Quantum free energy of two trapped particles with a quartic bond at T = 1/3

With ħ and Boltzmann's constant 1, H = (p_x² + p_y²)/2 + V on the whole plane, and V = (1/2)x² + 2y² + (1/4)(x − y)⁴. Bound F = −T ln Z, where Z = tr e^(−H/T).

Bounds are rounded outwards (lower ones down, upper ones up), and the gaps between them come from the printed numbers, unless stated otherwise.

Expanded, V = (1/4)x⁴ − x³y + (3/2)x²y² − xy³ + (1/4)y⁴ + (1/2)x² + 2y².

Take a Gaussian state centred at 0 with covariances [11/30, 1/15; 1/15, 7/30] in position and [11/15, −1/5; −1/5, 17/15] in momentum. By Wick, ⟨x⁴⟩ = 121/300, ⟨x³y⟩ = 11/150, ⟨x²y²⟩ = 17/180, ⟨xy³⟩ = 7/150, ⟨y⁴⟩ = 49/300, ⟨x²⟩ = 11/30 and ⟨y²⟩ = 7/30, so ⟨H⟩ = 14/15 + 121/1200 − 11/150 + 17/120 − 7/150 + 49/1200 + 11/60 + 7/15 = 131/75. The covariances' product has eigenvalues (n + ½)² = (114 − √2)/450, (114 + √2)/450, and those Bose occupations give the entropy S = Σ[(n + 1)ln(n + 1) − n ln n] ≈ 0.0407. Any state has ⟨H⟩ − TS ≥ F (Gibbs–Bogoliubov), so F ≤ 1.7331.

Oscillator states |n,m⟩ of frequencies 5/3 and 7/3 have ⟨H⟩ ≈ 0.135000n² + 0.385714nm + 0.0688776m² + 1.46119n + 2.28554m + 1.77694, whose lowest values are 1.777, 3.373, 4.131, 5.239, 6.113, 6.624. By Peierls's inequality their Boltzmann factors sum to at most Z, so all those with n, m ≤ 17 together give F ≤ 1.7739.

From below, V = (3/4)x² − (1/2)xy + (9/4)y² − 1/16 + P with P = (1/4)(x² − 2xy + y² − 1/2)² ≥ 0. Dropping P lowers every level, and leaves a harmonic well with floor −1/16, Hessian [3/2, −1/2; −1/2, 9/2] and ω² = (6 − √10)/2, (6 + √10)/2. The floor plus Σ T ln(2 sinh(ω/2T)), about −0.0625 + 0.5861 + 1.0696, gives F ≥ 1.5932.

Golden–Thompson, tr e^(A+B) ≤ tr e^A e^B, puts F above its classical value: Z ≤ (T/2π) ∫e^(−V/T). The first factor is 0.0530516, and interval arithmetic puts the integral at most 0.8745, so F ≥ 1.0235.

Jensen's inequality for paths about their centroid (Feynman–Hibbs) smears V with variance 1/(12T) = 1/4 into (1/4)x⁴ − x³y + (3/2)x²y² − xy³ + (1/4)y⁴ + (5/4)x² − (3/2)xy + (11/4)y² + 13/16. The same formula then bounds Z from below, with an integral of at least 0.0518963, so F ≤ 1.9650.

Another split, picked for its gap in a larger basis, is V = (7/4)x² − (5/2)xy + (13/4)y² − 25/16 + P with P = (1/4)(x² − 2xy + y² − 5/2)². Now keep P, and let Π project on the harmonic well's states of few quanta. The levels of ΠHΠ bound F from above. Replacing P by the smaller PΠ(ΠPΠ)⁻¹ΠP (Bazley–Fox) bounds it from below, and changes only finitely many harmonic levels, so the rest sum exactly. Gaps are relative to the estimated mean energy above V's minimum, Δ ≈ 1.76.
quanta | states | F ≥ | F ≤ | gap/Δ | time
1 | 3 | 1.718 | 1.757 | 2.2% | <0.01 s
2 | 6 | 1.7231 | 1.7276 | 0.26% | <0.01 s
4 | 15 | 1.72381 | 1.72404 | 0.013% | <0.01 s
6 | 28 | 1.723832 | 1.723874 | 0.0024% | 0.01 s
8 | 45 | 1.7238363 | 1.7238389 | 0.00015% | 0.02 s
12 | 91 | 1.7238367 | 1.7238368 | 5.7×10⁻⁶% | 0.04 s
With 15 states the first levels lie in [1.7300, 1.7301], [3.074, 3.083], [4.12, 4.14], [4.44, 4.46], [5.61, 5.64], [5.83, 5.88]. With the first split, 45 states would leave an unrounded gap of 0.0040% of Δ.

These are the bounds on F over a range of temperatures, with each simple method's parameters chosen anew.
T | harmonic: F ≥ | classical: F ≥ | 91 states | Gaussian: F ≤ | Peierls: F ≤ | Hibbs: F ≤
2/3 | 1.463 | 1.178 | [1.617, 1.618] | 1.631 | 1.697 | 1.664
1/3 | 1.593 | 1.023 | [1.723, 1.724] | 1.734 | 1.774 | 1.965
1/6 | 1.604 | 0.732 | [1.729, 1.730] | 1.737 | 1.777 | 2.845
1/12 | 1.604 | 0.477 | [1.730, 1.731] | 1.737 | 1.777 | 6.062